Exactly solvable pieces for the mixed-spin (5/2, 1) Heisenberg model on a modulated ruby lattice, J = (1/3, −1/3, 1, 1)

Spins 5/2 (A sites) and 1 (B sites) sit on an infinite ruby lattice with a periodic pattern of couplings. Its 2D cell has six sites (A1 to A4, B1, B2), and B2(1,0) is B2 shifted by (1,0) cells. Each cell's twelve bonds form four symmetry classes:
class 1, J₁ = 1/3: A1–B1, A2–B2(1,0), A3–B1(−1,0), A4–B2 (making three-site paths)
class 2, J₂ = −1/3: A1–A3, A2–A4 (making dimers)
class 3, J₃ = 1: A1–A2(0,−1), A3–A4(0,−1) (making dimers)
class 4, J₄ = 1: A1–B2, A2–B1, A3–B2, A4–B1 (making three-site paths)
H = Σ J Sᵢ·Sⱼ counts each bond once, with ħ = 1. Bound the ground-state energy per site, e.

Decimal bounds are rounded outwards (lower ones down, upper ones up). Gaps and percentages come from the printed numbers.

Let cₖ be the mean of ⟨S·S⟩ over class k. The classes have 2/3, 1/3, 1/3 and 2/3 bonds per site, so e = (2/9)c₁ − (1/9)c₂ + (1/3)c₃ + (2/3)c₄. An operator inequality on a small piece, averaged over its symmetry copies, constrains c₁, c₂, c₃ and c₄ in any state. Minimizing e under such constraints gives a lower bound. A piece's sites are numbered as listed, and a sum of spins shares its letter with its quantum number.

Single bonds allow −7/2 ≤ c₁, c₄ ≤ 5/2 for spins 1 and 5/2 and −35/4 ≤ c₂, c₃ ≤ 25/4 for spins 5/2 and 5/2, so e ≥ −121/18, with the optimum c = (−7/2, 25/4, −35/4, −7/2).

Stars.
(a) On the two-arm star {A1, B2, A2(0,−1)}, K = S₂+S₃ and T = S₁+K give S₁·K = (1/2)T(T+1) − (1/2)K(K+1) − 35/8, with minimum −45/4 at (K, T) = (7/2, 1) (next −37/4 at (7/2, 2), then −35/4 at (5/2, 0)). Its bonds 1–3 (class 3) and 1–2 (class 4) give c₃ + c₄ ≥ −45/4, which the last optimum's −49/4 violates.
(b) On the two-arm star {B1, A2, A4}, K = S₂+S₃ and T = S₁+K give S₁·K = (1/2)T(T+1) − (1/2)K(K+1) − 1, with minimum −6 at (K, T) = (5, 4) (next −5 at (4, 3), then −4 at (3, 2)). Its two bonds of class 4 give 2c₄ ≥ −6, which the last optimum's −7 violates.
(c) On the three-arm star {A1, B1, B2, A2(0,−1)}, K = S₂+S₃+S₄ and T = S₁+K give S₁·K = (1/2)T(T+1) − (1/2)K(K+1) − 35/8, with minimum −55/4 at (K, T) = (9/2, 2) (next −45/4 at (7/2, 1), then −43/4 at (9/2, 3)). Its bonds 1–2 (class 1), 1–4 (class 3) and 1–3 (class 4) give c₁ + c₃ + c₄ ≥ −55/4, which the last optimum's −63/4 violates.
By c₂ ≤ 25/4, (a), (b) and (c), e = (1/9)(−c₂) + (1/9)(c₃ + c₄) + (1/6)(2c₄) + (2/9)(c₁ + c₃ + c₄) ≥ −25/36 − 5/4 − 1 − 55/18 = −6, now at c = (−5/2, 25/4, −33/4, −3).

Simplices gain nothing, as c = (−5/2, 25/4, −33/4, −3) still satisfies the one inequality kept for these pieces: c₂ + 2c₄ ≥ −39/4, from equal weights on the triangle {B2, A1, A3}.

Complete multipartite pieces.
(d) On the square {B1, B2, A1, A4} (opposite corners first), K = S₁+S₂, L = S₃+S₄ and T = K+L give K·L = (1/2)T(T+1) − (1/2)L(L+1) − (1/2)K(K+1), with minimum −12 at (K, L, T) = (2, 5, 3) (next −10 at (2, 4, 2)). Its bonds 1–3, 2–4 (class 1) and 1–4, 2–3 (class 4) give 2c₁ + 2c₄ ≥ −12, which the last optimum's −11 satisfies.
They gain nothing, as c = (−5/2, 25/4, −33/4, −3) still satisfies both inequalities kept for these pieces. The other is 2c₂ + 2c₃ ≥ −30, from equal weights on the square {A1, A4(0,−1), A3, A2(0,−1)} (opposite corners first).

Pieces with weighted inner bonds gain nothing, as c = (−5/2, 25/4, −33/4, −3) still satisfies all 45 inequalities kept for these pieces, which aren't listed here.

Trial states give upper bounds.
Put B1 and B2 down and A1, A2, A3 and A4 up, reversing with each step along the second axis. Then 4 of 4, 0 of 2, 2 of 2 and 4 of 4 bonds are antiparallel, so c = (−5/2, 25/4, −25/4, −5/2) and e ≤ −5.
On each antiparallel bond of class 3 or 4, with i up and j down, now apply exp(−2iθ SˣᵢSʸⱼ), and write s = sin θ, u = cos θ. These gates commute, and a partner of spin S shortens a site's mean spin by u^(2S). Summing 2S over a site's partners gives m = 7 (A1, A2, A3, A4) and 10 (B1, B2). With g = uᵐ⁻¹, a gated bond's ⟨S·S⟩ is multiplied by gᵢgⱼ + s(gᵢ + gⱼ), and any other's by u^(2S) for each partner that its ends don't share:
  c₁ = −(5/2)u¹⁷
  c₂ = (25/4)u¹⁰
  c₃ = −(25/4)u¹² − (25/2)su⁶
  c₄ = −(5/2)u¹⁵ − (5/2)su⁶ − (5/2)su⁹
At s = 0.11, c ≈ (−2.25424, 5.88092, −7.13545, −2.80733) and e ≤ −5.4044.

Each row keeps the pieces above it, except in the last column. Gaps run from the exact fractions above to the −5.4044 of the gated state, relative to its magnitude.
pieces added | inequalities kept for these pieces (the strongest for each left side) | e ≥ | gap | e ≥ from these and single bonds
single bonds | 8 | −6.7223 | 24% | −6.7223
stars | 15 | −6.0000 | 11% | −6.0000
simplices | 1 | −6.0000 | 11% | −6.7223
complete multipartite pieces | 2 | −6.0000 | 11% | −6.5000
pieces with weighted inner bonds | 45 | −6.0000 | 11% | −6.1667
The last column also rests on:
  c₂ + 10c₄ ≥ −95/4, from weights 5 (1–2, 1–3) and 1 (2–3) on the triangle {B1, A2, A4}
  5c₁ + c₂ + 10c₄ ≥ −145/4, from weights 5 (1–2, 1–3, 1–4) and 1 (3–4) on the tailed triangle {B1, A1, A2, A4}
  for complete multipartite pieces, e = (1/9)(−c₂) + (1/3)c₃ + (4/9)c₄ + (1/9)(2c₁ + 2c₄) ≥ −25/36 − 35/12 − 14/9 − 4/3 = −13/2
  for pieces with weighted inner bonds, e = (8/45)(−c₂) + (1/3)c₃ + (1/45)(c₂ + 10c₄) + (2/45)(5c₁ + c₂ + 10c₄) ≥ −10/9 − 35/12 − 19/36 − 29/18 = −37/6
Of the inequalities kept in all rows together, 55 aren't printed above, as no bound in the table needs them.

So −6.0000 ≤ e ≤ −5.4044. The gated state leaves slack 0.3691 in c₂ ≤ 25/4, 1.3072 in (a), 0.3853 in (b) and 1.5530 in (c). Multiplied by 1/9, 1/9, 1/6 and 2/9, that is 7%, 24%, 11% and 58% of the gap of 0.5956. With e ≤ −5.4044, single bonds and the lettered inequalities force c₁ ≤ 0.181; c₂ ≥ 0.889; c₃ ≤ −6.129; −3.000 ≤ c₄ ≤ −1.534.